Two electrons around a nucleus of mass 1 in two dimensions: for which nuclear charges is there provably no bound state?

Electrons 1 and 2 move in a plane around a nucleus of mass 1, particle 3, whose charge Z > 0 need not be whole. Masses are in units of the electron's. The distances of 1 and 2 from the nucleus are a and b, and from each other u. ∇ acts on the coordinates of all three, and the centre of mass is at rest. E is the bottom of the spectrum. In units of 1/Z bohr and Z² hartree, with λ = 1/Z,
  H = −∇²/2 + V, with V = −1/a − 1/b + λ/u.
With electron 2 in its lowest orbital and electron 1 far away, the energy is E₀ = −1, so E ≤ E₀. The task is to prove that E = E₀, so that nothing lies below this threshold, for as small a λ as possible, and without a basis set. A bisection with variational calculations finds E < E₀ up to λ = 1.24 (computed), so no proof can reach that.

The configurations are |a − b| ≤ u ≤ a + b. The cosines of the triangle's angles at 1, 2 and 3 are c₁ = (a² + u² − b²)/(2au), c₂ = (b² + u² − a²)/(2bu) and c = (a² + b² − u²)/(2ab). If E < E₀, the lowest state is unique and has no nodes, so it is a function of a, b and u that is symmetric in a and b. With Δ = ∇²,
  |∇a|² = 2, |∇b|² = 2, |∇u|² = 2, ∇a·∇b = c, ∇a·∇u = c₁, ∇b·∇u = c₂, Δa = 2/a, Δb = 2/b, Δu = 2/u.

The local energy of φ = exp(−S₀ − S) is
  W = Hφ/φ = V + Δ(S₀ + S)/2 − |∇(S₀ + S)|²/2.
For any state ψ of this form, integration by parts gives ⟨ψ|H − W|ψ⟩ = ∫|∇ψ − ψ∇φ/φ|²/2 ≥ 0, so E ≥ inf W (Barta's inequality), and φ need not be normalizable. Here S must be finite inside the region. It may have cusps, but no kink across a surface, which would add a delta function to W. There is nothing to spare far away, so as a → ∞, φ must decay in b exactly as the orbital does, as exp(−b). So fix S₀ = ab/(a + b), which does that for either electron, and allow only terms in S that do not disturb it. Write
  u(W − E₀) = M + λ,
where M does not depend on λ. Then E = E₀ whenever λ ≥ −inf M. M is concave in the coefficients of S, so optimizing them is a convex problem with one constraint for each configuration, and only a few constraints are active. Adding a multiple of f to S changes M at the rate u(Δf/2 − ∇(S₀ + S)·∇f). It can raise the best bound by at most its coefficient times the sum of these rates, weighted by the active constraints' Lagrange multipliers. Limits are for ε → 0⁺. Where M diverges, the constraint is that its leading coefficient is not negative, and the rates are those of that coefficient. The rates use the printed coefficients. Multipliers and optimized values are only computed. The multipliers add up to 1, apart from those where M diverges, and negligible ones are left out. “Proved” means that M ≥ the bound, with its denominators cleared, was verified rigorously for all configurations by Bernstein subdivision. Proved bounds on M are rounded down, and the final limit on Z is rounded to the safe side.

With S = 0,
  M = −u/a − u/b + u + u(a⁴ − abu² + b⁴)/(ab(a + b)³) − u(2a⁴ + a³b + ab³ − abu² + 2b⁴)/(2(a + b)⁴).
Start with S = α ln(1 + a + b).
With α = 0.4, M ≥ −3.7 is proved, which covers λ ≥ 3.7.
At the optimum, the active constraint is:
  (1) a = 1/ε + 0.33, b = 0.33, u = 1/ε (particle 1 far away, in line on the same side of 3): M → α/33 − 3.68, multiplier 1

Each new term comes from a scan of simple ones, whose constants, like that in the starting S, are sized from a computed bound state of a related system. Every candidate in turn is added, with all the coefficients roughly optimized, and one is picked by how much it narrows the gap to λ = 1.24, with a penalty for a long Δf. The other candidates shown are sampled afterwards, favouring those that gain, but leaving out any that beat it or nearly tie. Pairs of the candidates shown are tried too, though some may be skipped. A pair is kept only if it looks clearly better than those tried that include the term picked and have no tiny coefficient. The search also tries dropping a term that it added earlier, or changing any constant in it. These tries are reported only when they are adopted.

Round 1. About 60 candidates are tried for a term βf, including these:
  f = a²b²/(1 + a + b)³, Δf = 8a²/(1 + a + b)³ + 8b²/(1 + a + b)³ + 8abc/(1 + a + b)³ − 6a²b(5 + 2c)/(1 + a + b)⁴ − 6ab²(5 + 2c)/(1 + a + b)⁴ + 24a²b²(2 + c)/(1 + a + b)⁵.
  f = ln(5 + a + b + u), Δf = 2/(a(5 + a + b + u)) + 2/(b(5 + a + b + u)) + 2/(u(5 + a + b + u)) − 2(3 + c + c₁ + c₂)/(5 + a + b + u)².
  f = a³b³/(a + b)⁵, Δf = 18a³b/(a + b)⁵ + 18ab³/(a + b)⁵ + 18a²b²c/(a + b)⁵ − 10a³b²(7 + 3c)/(a + b)⁶ − 10a²b³(7 + 3c)/(a + b)⁶ + 60a³b³(2 + c)/(a + b)⁷.
  f = u/(2 + a + b), Δf = 2/(u(2 + a + b)) − 2(c₁ + c₂)/(2 + a + b)² − 2u/(a(2 + a + b)²) − 2u/(b(2 + a + b)²) + 4u(2 + c)/(2 + a + b)³.
  f = a²b²/(a + b)³, Δf = 2(3a⁴ − 3a³b + a²u² − 3ab³ − 4abu² + 3b⁴ + b²u²)/(a + b)⁵.
With all the coefficients optimized again:
  f | rate at (1) | best β | bound
  a²b²/(1 + a + b)³ | 2.7 | 0.88 | −2.57
  ln(5 + a + b + u) | 0.52 | 1.8 | −3.06
  a³b³/(a + b)⁵ | 0 | no gain (meaning under about 1% of what is left to gain)
  u/(2 + a + b) | 0.97 | 0.88 | −3.01
  a²b²/(a + b)³ | 2.7 | 0.60 | −2.82
Keep a²b²/(1 + a + b)³, so that S = α ln(1 + a + b) + βa²b²/(1 + a + b)³.
With β = 0.9 and α = 0.76, M ≥ −2.59 is proved, which covers λ ≥ 2.59.
At the optimum, the active constraints are:
  (1) a = 0.5, b = 0.5, u = 1 (in line on opposite sides of 3): multiplier 0.61
  (2) a = 10.31, b = 0.59, u = 9.72 (in line on the same side of 3): multiplier 0.25
  (3) a = 1/ε + 1.25, b = 1.25, u = 1/ε (particle 1 far away, in line on the same side of 3): M → −2.2α − β, multiplier 0.14
Constraint (1) lies on a = 0.5u, b = 0.5u, where
  M = −9/2 + 15u/16 + 4α/(1 + u) − αu/(2(1 + u)) − αu/(1 + u)² + βu³/(1 + u)³ − βu⁴/(8(1 + u)³) − 9βu⁴/(4(1 + u)⁴) + 3βu⁵/(32(1 + u)⁴) + 3βu⁵/(4(1 + u)⁵) − u(α/(2(1 + u)) + βu³/(8(1 + u)³) − 3βu⁴/(32(1 + u)⁴))² − 3u(α/(1 + u) + βu³/(4(1 + u)³) − 3βu⁴/(16(1 + u)⁴))²/4.

Round 2. About 60 candidates are tried for a term γf, including these:
  f = ab(a² + b² − u²)/(a + b)³, Δf = 2(2a⁶ − 5a⁵b + 2a⁴b² − a⁴u² − 6a³b³ + a³bu² + 2a²b⁴ + 4a²b²u² − a²u⁴ − 5ab⁵ + ab³u² + 4abu⁴ + 2b⁶ − b⁴u² − b²u⁴)/(ab(a + b)⁵).
  f = ln(10 + a + b), Δf = 2/(a(10 + a + b)) + 2/(b(10 + a + b)) − 2(2 + c)/(10 + a + b)².
  f = ln(10 + a² + b²), Δf = 4(40 + a² + b² + u²)/(10 + a² + b²)².
  f = ab/(1 + a + b)³, Δf = 2a/(b(1 + a + b)³) + 2b/(a(1 + a + b)³) + 2c/(1 + a + b)³ − 6a(3 + c)/(1 + a + b)⁴ − 6b(3 + c)/(1 + a + b)⁴ + 24ab(2 + c)/(1 + a + b)⁵.
  f = ln(0.5 + (a − b)²), Δf = 4(a − b)/(a(0.5 + (a − b)²)) − 4(a − b)/(b(0.5 + (a − b)²)) + 4(2 − c)/(0.5 + (a − b)²) + 8(a − b)²(c − 2)/(0.5 + (a − b)²)².
  f = 1/(10 + a + b + u), Δf = −2/(a(10 + a + b + u)²) − 2/(b(10 + a + b + u)²) − 2/(u(10 + a + b + u)²) + 4(3 + c + c₁ + c₂)/(10 + a + b + u)³.
With all the coefficients optimized again:
  f | rates at (1), (2), (3) | weighted sum | best γ | bound
  ab(a² + b² − u²)/(a + b)³ | 2.7, −0.083, −4 | 1.1 | 0.095 | −2.50
  ln(10 + a + b) | 0.24, −0.75, −2.2 | −0.35 | −1.1 | −2.48
  ln(10 + a² + b²) | 0.63, −1.8, −2 | −0.35 | −0.23 | −2.53
  ab/(1 + a + b)³ | −0.18, −0.048, 0 | −0.12 | −2.3 | −2.34
  ln(0.5 + (a − b)²) | 12, −1.5, 0.4 | 7.0 | 0.015 | −2.52
  1/(10 + a + b + u) | −0.012, 0.0069, 0 | −0.0056 | −12 | −2.54
Keep ab/(1 + a + b)³, so that S = α ln(1 + a + b) + βa²b²/(1 + a + b)³ + γab/(1 + a + b)³.
With γ = −2, β = 0.9 and α = 0.67, M ≥ −2.38 is proved, which covers λ ≥ 2.38.
At the optimum, the active constraints are:
  (1) a = 0.675, b = 0.175, u = 0.85 (in line on opposite sides of 3): multiplier 0.42
  (2) a = 1/ε + 1.14, b = 1.14, u = 1/ε (particle 1 far away, in line on the same side of 3): M → −121α/57 − 0.56β − 0.44, multiplier 0.38
  (3) a = 7.57, b = 0.45, u = 7.12 (in line on the same side of 3): multiplier 0.2

Round 3. About 55 candidates are tried for a term δf, including these:
  f = u²/(2 + a + b)², Δf = 8/(2 + a + b)² − 4u²/(a(2 + a + b)³) − 4u²/(b(2 + a + b)³) − 8u(c₁ + c₂)/(2 + a + b)³ + 12u²(2 + c)/(2 + a + b)⁴.
  f = (a² + b² − u²)/(1 + a + b)³, Δf = 8/(1 + a + b)³ − 6(a² + b² − u²)/(a(1 + a + b)⁴) − 6(a² + b² − u²)/(b(1 + a + b)⁴) − 12a(2 + c)/(1 + a + b)⁴ − 12b(2 + c)/(1 + a + b)⁴ + 12u(c₁ + c₂)/(1 + a + b)⁴ + 24(2 + c)(a² + b² − u²)/(1 + a + b)⁵.
  f = a²b²/(a + b)³.
  f = 1/(5 + a + b + u), Δf = −2/(a(5 + a + b + u)²) − 2/(b(5 + a + b + u)²) − 2/(u(5 + a + b + u)²) + 4(3 + c + c₁ + c₂)/(5 + a + b + u)³.
  f = (a − b)²/((10 + a + b)(10 + u)).
  f = ln(10 + a + b).
With all the coefficients optimized again:
  f | rates at (1), (2), (3) | weighted sum | best δ | bound
  u²/(2 + a + b)² | −0.32, 6.2, 2.5 | 2.7 | 0.39 | −1.92
  (a² + b² − u²)/(1 + a + b)³ | 1.3, 0, −0.38 | 0.47 | 0.047 | −2.33
  a²b²/(a + b)³ | 0.69, −0.56, 1.1 | 0.30 | no gain
  1/(5 + a + b + u) | −0.088, 0, 0.0040 | −0.036 | −11 | −2.15
  (a − b)²/((10 + a + b)(10 + u)) | 0.022, 1.4, −0.36 | 0.47 | 0.15 | −2.30
  ln(10 + a + b) | 0.46, −2.1, −0.42 | −0.69 | −0.28 | −2.25
Keep u²/(2 + a + b)², so that S = α ln(1 + a + b) + βa²b²/(1 + a + b)³ + γab/(1 + a + b)³ + δu²/(2 + a + b)².
With δ = 0.4, γ = −4.6, β = 0.98 and α = 1.22, M ≥ −1.94 is proved, which covers λ ≥ 1.94.
At the optimum, the active constraints are:
  (1) a = 3.68, b = 0.43, u = 3.25 (in line on the same side of 3): multiplier 0.5
  (2) a = 2.795, b = 0.535, u = 3.33 (in line on opposite sides of 3): multiplier 0.45
  (3) a = 1/ε + 2.5, b = 2.5, u = 1/ε + 5 (particle 1 far away, in line on opposite sides of 3): M → −3α/5 − 6β − 4δ/5 + 5, multiplier 0.05
  (4) a = 1.2 + ε, b = ε, u = 1.2 (particle 2 at 3, in line on the same side of 3): εM → 6α/11 + 180γ/1331 − 27δ/256, multiplier 0.56

Round 4. About 55 candidates are tried for a term ηf, including these:
  f = (a − b)²/((10 + a + b)(10 + u)).
  f = u²/(10 + a + b)², Δf = 8/(10 + a + b)² − 4u²/(a(10 + a + b)³) − 4u²/(b(10 + a + b)³) − 8u(c₁ + c₂)/(10 + a + b)³ + 12u²(2 + c)/(10 + a + b)⁴.
  f = a²b²/(10 + a + b)³, Δf = 8a²/(10 + a + b)³ + 8b²/(10 + a + b)³ + 8abc/(10 + a + b)³ − 6a²b(5 + 2c)/(10 + a + b)⁴ − 6ab²(5 + 2c)/(10 + a + b)⁴ + 24a²b²(2 + c)/(10 + a + b)⁵.
  f = ln(5 + u), Δf = 2/(u(5 + u)) − 2/(5 + u)².
With all the coefficients optimized again:
  f | rates at (1), (2), (3), (4) | weighted sum | best η | bound
  (a − b)²/((10 + a + b)(10 + u)) | −0.14, 0.15, 6.8, −0.024 | 0.32 | 0.075 | −1.91
  u²/(10 + a + b)² | 0.17, −0.15, −0.8, −0.0025 | −0.024 | no gain
  a²b²/(10 + a + b)³ | 0.031, 0.015, −6, 0 | −0.28 | −0.23 | −1.89
  ln(5 + u) | 0.32, −0.48, −1, 0 | −0.11 | −0.71 | −1.88
Keep ln(5 + u), so that S = α ln(1 + a + b) + βa²b²/(1 + a + b)³ + γab/(1 + a + b)³ + δu²/(2 + a + b)² + η ln(5 + u).
With η = −0.7, δ = 0.6, γ = −4.4, β = 1 and α = 1.22, M ≥ −1.89 is proved, which covers λ ≥ 1.89.
The search went further, but those steps are left out, as each gained little or was not proved.

In all, S = 1.22 ln(1 + a + b) + a²b²/(1 + a + b)³ − 4.4ab/(1 + a + b)³ + 0.6u²/(2 + a + b)² − 0.7 ln(5 + u)
proves that no such state lies below the threshold if Z ≤ 0.529.